Mo¹⁷⁺ with a weaker or stronger exclusion principle

Mo¹⁷⁺ (manganese-like molybdenum) has 25 electrons and a fixed nucleus, with H = Σᵢ(−½∇ᵢ² − 42/rᵢ) + W (continuum, nonrelativistic, atomic units), where W sums 1/rᵢⱼ over 300 pairs. Suppose that the electrons were fermions with g spin states: g = 2 is the real case, and g = 25 has the same lowest energy as bosons. Bound the lowest energy E(g) for g = 1, 2, 5, 8, 12 and 25.

Bounds on energies and on their ratios are rounded outwards (lower ones down, upper ones up). Gaps and percentages come from the printed numbers.

Without W, shell n holds gn² particles at −882/n²:

g | shell populations | Σ 1/(2n²) | E(g) ≥
1 | 1, 4, 9, 11 | 59/32 | −3252.4
2 | 2, 8, 15 | 17/6 | −4998.0
5 | 5, 20 | 5 | −8820.0
8 | 8, 17 | 49/8 | −10804.5
12 | 12, 13 | 61/8 | −13450.5
25 | 25 | 25/2 | −22050.0

Smearing the 25 electrons to Gaussians of width s lowers their repulsion, and their difference from a screening charge (charges q shaped like exp(−r²/a²)) has a positive Coulomb energy. Dropping that square gives Onsager's inequality W ≥ Σᵢu(rᵢ) − D, with u(r) = maxₛ[Σq erf(r/√(a² + s²))/r − 1/(√(2π)s)] and D = ΣΣqq′/√(π(a² + a′²)). That leaves independent electrons, whose lowest levels we add up. This holds for every g, with g(2l + 1) places in each level of −½∇² − 42/r + u.

For g = 1, (q, a) = (1.1, 0.049), (3, 0.11), (8, 0.26), (12.8, 0.65) gives D ≤ 660.78 and, per electron, the lower bounds 1s −790.39, 2s −147.47, 2p³ −143.61, 3s −45.96, 3p³ −43.95, 3d⁵ −40.00, 4s −19.26, 4p³ −18.32, 4d⁵ −16.52, 4f² −14.13, so E(1) ≥ −1931.58 − 660.78 ≥ −2592.4. Hartree–Fock for 1s 2s 2p³ 3s 3p³ 3d⁵ 4s 4p³ 4d⁵ 4f² gives E(1) ≤ −2548.4.

For g = 2, (q, a) = (1.6, 0.035), (5.7, 0.1), (8.8, 0.26), (8.9, 0.42) gives D ≤ 1063.35 (the unrounded sum of self-energies near 29.2, 130, 119, 75.2 and cross terms near 97.1, 60.6, 38.1, 203, 133, 179) and, per electron, the lower bounds 1s² −742.53, 2s² −121.78, 2p⁶ −114.69, 3s² −35.37, 3p⁶ −32.54, 3d⁷ −27.32, so E(2) ≥ −2873.98 − 1063.35 ≥ −3937.4. Hartree–Fock for [Ar] 3d⁷ gives E(2) ≤ −3842.8.

For g = 5, (q, a) = (2.1, 0.023), (3, 0.047), (14.4, 0.13), (5.5, 0.24) gives D ≤ 2044.07 and, per electron, the lower bounds 1s⁵ −644.81, 2s⁵ −84.66, 2p¹⁵ −71.80, so E(5) ≥ −4724.35 − 2044.07 ≥ −6768.5. Hartree–Fock for 1s⁵ 2s⁵ 2p¹⁵ gives E(5) ≤ −6542.1.

For g = 8, (q, a) = (2.2, 0.019), (4.9, 0.038), (9.2, 0.12), (8.6, 0.21) gives D ≤ 2347.17 and, per electron, the lower bounds 1s⁸ −607.73, 2s⁸ −81.62, 2p⁹ −68.26, so E(8) ≥ −6129.14 − 2347.17 ≥ −8476.4. Hartree–Fock for 1s⁸ 2s⁸ 2p⁹ gives E(8) ≤ −8183.7.

For g = 12, (q, a) = (3.6, 0.019), (7.1, 0.039), (5.7, 0.12), (8.5, 0.21) gives D ≤ 2958.97 and, per electron, the lower bounds 1s¹² −554.46, 2s¹² −76.51, 2p −62.63, so E(12) ≥ −7634.27 − 2958.97 ≥ −10593.3. Hartree–Fock for 1s¹² 2s¹² 2p gives E(12) ≤ −10190.1.

For g = 25, (q, a) = (3.5, 0.016), (12.9, 0.033), (8.5, 0.065) gives D ≤ 6348.56 (the unrounded sum of self-energies near 305, 2012, 443 and cross terms near 1389, 501, 1697) and, per electron, the lower bounds 1s²⁵ −377.84, so E(25) ≥ −9446.00 − 6348.56 ≥ −15794.6. Hartree–Fock for 1s²⁵ gives E(25) ≤ −14980.0. By hand, 25 copies of exp(−ζr) with ζ = 42 − 5 × 24/16 = 34.5 give −25ζ²/2 ≤ −14878.1.

Each gap, split by evaluating the steps in the determinant, against its exchange and self-interaction energy X (uncertified):

g | gap | gap/upper bound's size | smearing loss | dropped square | the rest | X | gap/X
1 | 44.0 | 1.7% | 16.3 | 27.1 | 0.6 | 81.9 | 0.54
2 | 94.6 | 2.5% | 42.1 | 51.5 | 1.0 | 104 | 0.91
5 | 226.4 | 3.5% | 103.0 | 121.0 | 2.4 | 147 | 1.5
8 | 292.7 | 3.6% | 131.5 | 158.0 | 3.2 | 161 | 1.8
12 | 403.2 | 4.0% | 176.2 | 222.8 | 4.2 | 179 | 2.3
25 | 814.6 | 5.4% | 336.1 | 468.8 | 9.7 | 261 | 3.1

Thomas–Fermi theory would make E proportional to g^(2/3), which ratios of the bounds can test.

g | (g/2)^(2/3) | E(g)/E(2), certified | that scaling is
1 | 0.630 | 0.647 to 0.675 | too small
5 | 1.842 | 1.661 to 1.762 | too large
8 | 2.520 | 2.078 to 2.206 | too large
12 | 3.302 | 2.588 to 2.757 | too large
25 | 5.386 | 3.804 to 4.111 | too large

So the exclusion principle costs Mo¹⁷⁺ between 11042.6 and 11951.8 hartree.